Ground-state bootstrap of a soft mode with two components

On the whole of ℝ², with ħ = 1, H = ½(p_x² + p_y²) + V and
  V = −0.5(x² + y²) − 0.1(x² + y²)² − x²y² + 0.25(x² + y²)³ − 0.5(x³ − 3xy²) + 0.5xy.
Bound the ground energy E₀ on both sides.

Bounds, including derived ones, are rounded outwards (lower ones down, upper ones up). Widths, growth factors and percentages come from the printed numbers, and keep two significant digits.

Expanded, V = 0.25x⁶ + 0.75x⁴y² + 0.75x²y⁴ + 0.25y⁶ − 0.1x⁴ − 1.2x²y² − 0.1y⁴ − 0.5x³ + 1.5xy² − 0.5x² + 0.5xy − 0.5y². The partial derivatives of V are
  V_x = 1.5x⁵ + 3x³y² + 1.5xy⁴ − 0.4x³ − 2.4xy² − 1.5x² + 1.5y² − x + 0.5y
  V_y = 1.5x⁴y + 3x²y³ + 1.5y⁵ − 2.4x²y − 0.4y³ + 3xy + 0.5x − y
Stationarity, ⟨[H, O]⟩ = 0, gives
  O = xp_x: ⟨p_x²⟩ = 1.5⟨x⁶⟩ + 3⟨x⁴y²⟩ + 1.5⟨x²y⁴⟩ − 0.4⟨x⁴⟩ − 2.4⟨x²y²⟩ − 1.5⟨x³⟩ + 1.5⟨xy²⟩ − ⟨x²⟩ + 0.5⟨xy⟩
  O = yp_y: ⟨p_y²⟩ = 1.5⟨x⁴y²⟩ + 3⟨x²y⁴⟩ + 1.5⟨y⁶⟩ − 2.4⟨x²y²⟩ − 0.4⟨y⁴⟩ + 3⟨xy²⟩ + 0.5⟨xy⟩ − ⟨y²⟩
  O = p_x: 1.5⟨x⁵⟩ + 3⟨x³y²⟩ + 1.5⟨xy⁴⟩ − 0.4⟨x³⟩ − 2.4⟨xy²⟩ − 1.5⟨x²⟩ + 1.5⟨y²⟩ − ⟨x⟩ + 0.5⟨y⟩ = 0
  O = p_y: 1.5⟨x⁴y⟩ + 3⟨x²y³⟩ + 1.5⟨y⁵⟩ − 2.4⟨x²y⟩ − 0.4⟨y³⟩ + 3⟨xy⟩ + 0.5⟨x⟩ − ⟨y⟩ = 0
So E₀ = ⟨ε⟩, with ε = x⁶ + 3x⁴y² + 3x²y⁴ + y⁶ − 0.3x⁴ − 3.6x²y² − 0.3y⁴ − 1.25x³ + 3.75xy² − x² + xy − y².

Every state has ⟨O†O⟩ ≥ 0, and the ground state also has ⟨O†[H, O]⟩ ≥ 0, as O cannot lower its energy. For O = ∂_x + W, with a polynomial W, these are ⟨P⟩ ≥ 0 and ⟨N⟩ ≥ 0, where
  P = xV_x + W² − W_x, N = ½V_xx − 2WV_x + 0.5|∇W|², and likewise in the other variables.

From below:
  O = ∂_x + 0.09 + 0.26x + 0.25y − 0.34x² + 0.1xy + 0.43y² + 0.57x³ − 0.06x²y + 0.41xy² − 0.04y³: P₁ = 1.8249x⁶ − 0.0684x⁵y + 3.471x⁴y² − 0.0948x³y³ + 1.6729x²y⁴ − 0.0328xy⁵ + 0.0016y⁶ − 0.3876x⁵ + 0.1548x⁴y + 0.1994x³y² + 0.0576x²y³ + 0.3446xy⁴ − 0.0344y⁵ + 0.012x⁴ + 0.1858x³y − 2.4992x²y² + 0.2702xy³ + 0.1649y⁴ − 1.5742x³ − 0.1288x²y + 1.8474xy² + 0.2078y³ − 2.7036x² + 0.768xy − 0.2701y² + 0.7268x − 0.055y − 0.2519
  O = ∂_y − 0.1 + 0.24x + 0.11y − 0.01x² + 0.55xy + 0.08y² − 0.01x³ + 0.43x²y − 0.13xy² + 0.61y³: P₂ = 0.0001x⁶ − 0.0086x⁵y + 1.6875x⁴y² − 0.124x³y³ + 3.5415x²y⁴ − 0.1586xy⁵ + 1.8721y⁶ + 0.0002x⁵ − 0.0196x⁴y + 0.474x³y² − 0.0864x²y³ + 0.6502xy⁴ + 0.0976y⁵ − 0.0047x⁴ + 0.1932x³y − 2.0669x²y² + 0.3522xy³ − 0.2594y⁴ − 0.0028x³ + 0.1758x²y + 3.1854xy² − 0.1044y³ − 0.3704x² + 0.7028xy − 2.8339y² − 0.598x − 0.182y − 0.1
  ε − 0.5P₁ − 0.5P₂ = 0.0875x⁶ + 0.0385x⁵y + 0.42075x⁴y² + 0.1094x³y³ + 0.3928x²y⁴ + 0.0957xy⁵ + 0.06315y⁶ + 0.1937x⁵ − 0.0676x⁴y − 0.3367x³y² + 0.0144x²y³ − 0.4974xy⁴ − 0.0316y⁵ − 0.30365x⁴ − 0.1895x³y − 1.31695x²y² − 0.3112xy³ − 0.25275y⁴ − 0.4615x³ − 0.0235x²y + 1.2336xy² − 0.0517y³ + 0.537x² + 0.2646xy + 0.552y² − 0.0644x + 0.1185y + 0.17595
This is 0.14 plus a sum of squares, whose exact Gram matrix has size 10.
Hence E₀ ≥ 0.14.

From above:
  O = ∂_x + 3x − 0.2y − 0.05xy − 0.13y² + 0.03x²y − 0.09xy² + 0.05y³: N₃ = −0.09x⁷y + 0.27x⁶y² − 0.33x⁵y³ + 0.54x⁴y⁴ − 0.39x³y⁵ + 0.27x²y⁶ − 0.15xy⁷ + 0.15x⁶y + 0.39x⁵y² + 0.3x⁴y³ + 0.78x³y⁴ + 0.15x²y⁵ + 0.39xy⁶ − 9x⁶ + 0.624x⁵y − 18.072x⁴y² + 1.384x³y³ − 9.432x²y⁴ + 0.84xy⁵ + 0.05x⁴y − 0.374x³y² − 0.18x²y³ − 0.354xy⁴ − 0.15y⁵ + 6.15045x⁴ − 0.2554x³y + 18.3225x²y² − 0.6524xy³ + 1.1053y⁴ + 8.9985x³ − 0.6988x²y − 9.1737xy² + 0.6955y³ + 5.39525x² − 3.171xy − 1.26495y² − 1.49x − 0.098y + 4.02
  O = ∂_y + 0.16x + 3.2y + 0.05x² + 0.13xy − 0.03x³ + 0.09x²y − 0.05xy²: N₄ = 0.09x⁷y − 0.27x⁶y² + 0.33x⁵y³ − 0.54x⁴y⁴ + 0.39x³y⁵ − 0.27x²y⁶ + 0.15xy⁷ − 0.15x⁶y − 0.39x⁵y² − 0.3x⁴y³ − 0.78x³y⁴ − 0.15x²y⁵ − 0.39xy⁶ − 0.624x⁵y − 9.168x⁴y² − 1.224x³y³ − 19.128x²y⁴ − 0.52xy⁵ − 9.6y⁶ + 0.42x⁴y + 0.084x³y² + 0.34x²y³ + 0.104xy⁴ + 0.7881x⁴ + 0.2928x³y + 19.3357x²y² + 0.019xy³ + 6.31125y⁴ − 0.0473x³ − 0.9967x²y − 18.9216xy² − 0.0065y³ − 1.07295x² − 3.1582xy + 5.80045y² + 1.932x + 0.0208y + 4.6328
  −ε − 0.13N₃ − 0.13N₄ − 0.04V_x + 0.03V_y = 0.17x⁶ + 0.5412x⁴y² − 0.0208x³y³ + 0.7128x²y⁴ − 0.0416xy⁵ + 0.248y⁶ − 0.06x⁵ − 0.0161x⁴y − 0.0823x³y² + 0.0692x²y³ − 0.0275xy⁴ + 0.0645y⁵ − 0.6020115x⁴ − 0.004862x³y − 1.295566x²y² + 0.082342xy³ − 0.6641515y⁴ + 0.102344x³ + 0.148415x²y − 0.001611xy² − 0.10157y³ + 0.498101x² − 0.087204xy + 0.350385y² − 0.00246x − 0.039964y − 1.124864
This is −1.4 plus a sum of squares, whose exact Gram matrix has size 9.
Hence E₀ ≤ 1.4.

Give weight 1 to x and y and weight 3 to each momentum. Both conditions, for all O up to a total weight, and stationarity, for products of two such O, form a semidefinite program in the moments. Its least and greatest ⟨H⟩ bound E₀, and its duals are checked exactly. The width between the bounds is relative to the zero-point energy, E₀ − min V ≈ 2.56.

constraints | free moments | lower | upper | width | seconds
⟨V⟩ with position moments only | 27 | −2.1265 | none | — | 0.02
weight 3, without ⟨O†[H, O]⟩ ≥ 0 | 24 | 0.15 | none | — | 0.04
weight 3 (12 operators) | 33 | 0.15 | 1.11 | 0.38 | 0.07
weight 4 (21 operators) | 60 | 0.378 | 0.59 | 0.083 | 0.3
weight 5 (33 operators) | 94 | 0.4243 | 0.529 | 0.041 | 1
weight 6 (51 operators) | 126 | 0.43288 | 0.4369 | 0.0016 | 5
weight 7 (75 operators) | 177 | 0.4331293 | 0.4331381 | 3.4×10⁻⁶ | 18
weight 8 (105 operators) | 240 | 0.43313169 | 0.43313176 | 2.7×10⁻⁸ | 71

Trial states give E₀ ≤ 0.518 (Hartree product) and E₀ ≤ 0.43313173 (44 oscillator states a variable). The bootstrap's upper bound passes the first at weight 6.

With constraints left out at weight 5, each bound's distance from the opposite end of the best interval, [0.43313169, 0.43313173], grows by the factor in brackets:

restriction | lower | upper
momenta appear in no product | 0.401 (×3.6) | 1.08 (×6.7)
⟨O†O⟩ only without momenta | −0.64 (×120) | 0.78 (×3.6)
⟨O†[H, O]⟩ ≥ 0 only to weight 4, stationarity kept | 0.420 (×1.5) | 0.55 (×1.2)
⟨O†O⟩ only to weight 4 | 0.399 (×3.9) | 0.57 (×1.4)
no O of weight 5 acts on x | 0.402 (×3.5) | 0.58 (×1.5)

The same constraints bound other means. The further columns are uncertified.

mean of | certified at weight 5 | a loose optimum at weight 3, without ⟨O†[H, O]⟩ ≥ 0 | Hartree product state
x | [−0.18, 0.02] | −0.11 | −0.16
y | [0.006, 0.23] | 0.020 | 0.069
x² | [0.441, 0.515] | 0.64 | 0.41
y² | [0.45, 0.57] | 0.63 | 0.46
xy | [−0.17, −0.05] | −0.079 | −0.011
x⁴ | [0.47, 0.58] | 0.65 | 0.40
p_x² | [0.71, 0.90] | 0.85 | 0.75

The variance of x is at least 0.408, so the dipole sum rule makes its polarizability at least 4 × 0.408² ≥ 0.665. A Gaussian with variances 0.35 and 0.35 gives E₀ ≤ 0.659, above the best upper bound by 8.8% of the zero-point energy. The harmonic approximation min V + ½Σω, with min V ≈ −2.126 and ω ≈ 3.21, 4.16, gives 1.559, which is provably too high.